Ground state of 9 particles with the Riesz repulsion 1/r² on a prolate spheroid

9 identical classical particles lie on the spheroid ρ² + (z/2)² = 1 (ρ is the distance from the z axis). Each of the 36 pairs adds v = 1/r², with r the straight-line distance. Enclose the lowest energy E₀ over all configurations.

Bounds are rounded outwards (lower ones down, upper ones up) after allowing for numerical error, which can move even a round value. Gaps come from the printed bounds.

The tangent in r² at r = 3 gives v ≥ 0.22222 − 0.012346r² (rounded outwards). All points lie in a ball of squared radius 4, so Σ_pairs r² ≤ 324, and E₀ ≥ 3.99. A regular 9-gon at ρ = 1 has the distances 0.684, 1.286, 1.732, 1.97. Unrounded, they give v = 2.14, 0.605, 0.333, 0.258, so E₀ ≤ 30.1.

The best of 600 numerical descents (point group C2), with its particles grouped by place on the meridian, and with distances and energies from the unrounded positions:
particles | ρ | z | azimuths φ (°) | nearest r | Σv within
1 | 0.118 | 1.986 | 18 | 1.273 | 0
1 | 0.826 | 1.128 | 211 | 1.273 | 0
2 | 0.928 | 0.74 to 0.75 | 0 108 | 1.42 to 1.49 | 0.442
1 | 1 | 0 | 271 | 1.457 | 0
2 | 0.928 | −0.75 to −0.74 | 74 182 | 1.42 to 1.49 | 0.442
1 | 0.826 | −1.128 | 331 | 1.273 | 0
1 | 0.118 | −1.986 | 164 | 1.273 | 0
Pairs between rows add 10.163. The total, verified and rounded up, gives E₀ ≤ 11.047.

Let K(x, x′) = Σ_m K_m(s, s′) cos m(φ − φ′), s being the place on the meridian. If each K_m is a positive semidefinite form in a few functions of s, then Σ_ij K, with i = j included, is a sum of squares. Subtracting it and sharing the one-body terms among the pairs gives E₀ ≥ 36 min [v − 2K(x, x′) + W(x) + W(x′)] with W = −K(x, x)/8. With functions adapted to the trial configuration above, a semidefinite program picks K at sampled positions, and the minimum is then bounded rigorously on small cells that cover all positions. Its dual, the relaxed optimum, is a pair distribution that no configuration need have. The table gives its (uncertified) particle count and mean z in zones cut midway between the rows above, omitting zones with under 0.01 and merging neighbours whose means nearly coincide. Gaps are relative to 9a|v′(a)| = 8.93, with a = 1.42 the median nearest distance.
functions for m = 0, 1, … | relaxed optimum | lower bound | gap | seconds
4 1 | 1.74 at 1.95, 1.08 at 1.15, 1.11 at 0.6, 1.08 at −0.01, 1.14 at −0.59, 1.08 at −1.12, 1.77 at −1.95 | 8.64 | 27% | 6.0
5 3 1 | 1.3 at 1.95, 0.54 at 1.04, 2 at 0.75, 1.56 at −0.07, 2.31 at −0.86, 1.29 at −1.95 | 10.590 | 5.1% | 6.1
7 5 3 1 | 1.03 at 1.99, 1.04 at 1.06, 2.09 at 0.71, 0.66 at ≈0, 2.14 at −0.71, 1.01 at −1.07, 1.03 at −1.99 | 10.950 | 1.1% | 6.2
9 7 6 4 2 1 | 0.97 at 1.99, 0.85 at 1.11, 2.5 at 0.73, 0.38 at −0.01, 2.49 at −0.73, 0.84 at −1.11, 0.97 at −1.99 | 10.987 | 0.67% | 4.7
13 10 9 8 6 4 3 1 | 1 at 1.99, 0.95 at 1.05, 2.4 at 0.72, 0.3 at 0.01, 2.54 at −0.73, 0.81 at −1.06, 1 at −1.99 | 11.000 | 0.53% | 7.0

Of the best kernel's gap of 0.047 (with shares from unrounded values), 45% is the trial's Σ_ij K, led by m = 1 (19%), m = 2 (7%), m = 5 (6%) and m = 4 (5%). Passing from sampled positions to whole cells loses 14%, and the rest is pairs above the minimum.

The number n of particles with |z| < 2 cos(7π/16) ≈ 0.39 is 1 in the trial and 0.3 in the best kernel's relaxed optimum. Once n is fixed, pairs with two, one or no particles there can have separate minima. For n = 1 a new kernel gives 8 × 0.306091 + 28 × 0.30557 ≥ 11.004. One more kernel is made for n = 0 and one for n = 2 to 9 together (34 s in all), and each n takes the best bound from any kernel, the earlier ones included:
n | E, at least
0 to 1 | 11.004
2 | 11.011
3 | 11.021
4 | 11.032
5 | 11.042
6 to 9 | 11.053
Bounds above 11.047 rule out all but n = 0 to 5 for a ground state. In all, 11.004 ≤ E₀ ≤ 11.047, a gap of 0.48% against the tangent's 79%.